Twelve bosons on Haldane's sphere at 2l = 12 with Gaussian repulsion

N = 12 bosons share the 13 orbitals of one Landau level on a sphere, a finite shell with l = 6. That is the value 2l = (4/3) N − 4 of Jain's ν = 3/4 state. With n_m the number of pairs of angular momentum 2l − m (m even), and Haldane's pseudopotentials V_m as coefficients,
H = 0.848 n₀ + 0.628 n₂ + 0.486 n₄ + 0.394 n₆ + 0.337 n₈ + 0.304 n₁₀ + 0.291 n₁₂.
These are the rounded values for exp(−r²/18) in the n = 0 Landau level, with r the chord in magnetic lengths ℓ and radius √6. There is no neutralizing background. Bound the ground-state energy E.

Bounds are rounded outwards (lower ones down, upper ones up), and the certificate's constant down. Gaps come from the printed numbers.

The 7 numbers n_m ≥ 0 sum to 66. Spread evenly over the pair states they give 38.161, the mean energy of all 2,704,156 states. The occupations 3000200400003 of the L_z orbitals give E ≤ 35.631. An unrestricted condensate (0.1 s) gives E ≤ 36.457. The best vector in 61,108 occupation states (4 s) gives E ≤ 34.345. Gaps to the best upper bound are given as shares of the 3.816 gained below that mean.

Minimizing ⟨H⟩ over mean n_m, under conditions that every state obeys, bounds E from below. The rank-k density multipole has the square G_k = 12 + 2 Σ R_k(m) n_m ≥ 0, where the 6j symbol in R_k(m) = 13(−1)^m{6 6 12−m; 6 6 k} makes it a polynomial in x = (12 − m)(13 − m)/84 − 1: R₁ = x, R₂ = (84 x² + x − 28)/55.
With G₁ alone, the minimum 33.152 has n₂ = 144/19 and n₄ ≈ 58.42, where R₁ ≈ 0.310, −0.143 and G₁ = 0. Dually, with rounded multipliers, every V_m ≥ 0.5308 + 0.3139 R₁, and Σ R_k n_m ≥ −6, so E ≥ 66·0.5308 − 6·0.3139 ≥ 33.149.
With G₁ and G₂ alone, the minimum 34.222 has n₂ ≈ 34.97, n₄ = 315/19 and n₁₂ = 159/11, where R₂ ≈ −0.357, −0.481, 1.000 and G₁ = G₂ = 0. Dually, again with rounded multipliers, every V_m ≥ 0.5499 + 0.3021 R₁ + 0.0432 R₂, so E ≥ 66·0.5499 − 6·0.3453 ≥ 34.221.
With G₁, …, G₃ alone, the minimum 34.293 has n₀ ≈ 3.63, n₂ ≈ 31.34, n₆ ≈ 23.33 and n₁₀ = 7.7, where R₃ ≈ 0.393, −0.429, 0.455, −0.597 and G₁ = G₂ = G₃ = 0.
Each row gives the bound, and the multipole that its minimum violates most, both from unrounded n_m.
conditions | E ≥ | gap | worst multipole | time
G_k, k ≤ 1 | 33.152 | 31% | G₂ = −50 | <1 ms
G_k, k ≤ 2 | 34.222 | 3.2% | G₃ = −41 | <1 ms
G_k, k ≤ 3 | 34.293 | 1.4% | G₈ = −3.0 | <1 ms
G_k, k ≤ 4 | 34.293 | 1.4% | G₈ = −3.0 | <1 ms
G_k, k ≤ 5 | 34.293 | 1.4% | G₈ = −3.0 | <1 ms
G_k, k ≤ 6 | 34.293 | 1.4% | G₈ = −3.0 | <1 ms
G_k, k ≤ 8 | 34.293 | 1.4% | all ≥ 0 | <1 ms
Onsager's choice, subtracting the potential's own multipole expansion, gives 34.274 (gap 1.9%).

A rounded certificate for the full linear program subtracts
0.15342 G₁ + 0.02468 G₂ + 0.00202 G₃ + 0.00007 G₈
from H, leaving the constant −2.16228 and pair energies ≥ 0.55236. So E ≥ 66·0.55236 − 2.16228 ≥ 34.293. The best trial state's excess of 0.052 over that sits, by unrounded values, in G₂ (52%), G₃ (30%), n₄ (12%) and G₈ (3%), with the other 3% in smaller terms.

In all, 34.293 ≤ E ≤ 34.345.

The mean n_m at each optimum, and the structure factor from all the unrounded n_m (uncertified):
m | x | spread evenly | linear program | best trial
0 | 0.86 | 18.13 | 3.67 | 6.33
2 | 0.31 | 15.23 | 31.21 | 20.96
4 | −0.14 | 12.33 | 0 | 15.98
6 | −0.50 | 9.43 | 23.71 | 10.32
8 | −0.76 | 6.53 | 0 | 6.82
10 | −0.93 | 3.63 | 6.38 | 4.53
12 | −1.00 | 0.73 | 1.03 | 1.07
G_k/12 for k = 1, …, 12, linear program: 0, 0, 0, 0.45, 1.82, 4.63, 2.34, 0, 2.22, 2.44, 1.64, 1.97.
Best trial: 0.00, 0.09, 0.64, 1.61, 1.74, 1.98, 2.06, 2.08, 2.03, 1.93, 1.80, 1.95.

Adding ⟨H⟩ ≤ 34.345 and extremizing each quantity proves that every ground state has 3.41 ≤ ⟨n₀⟩ ≤ 9.50, 7.01 ≤ ⟨n₂⟩ ≤ 32.22, ⟨G₈⟩ ≤ 59.10 and G₁ ≤ 0.334. As L(L + 1) = 42 G₁, its angular momentum is L ≤ 3, out of a possible 72.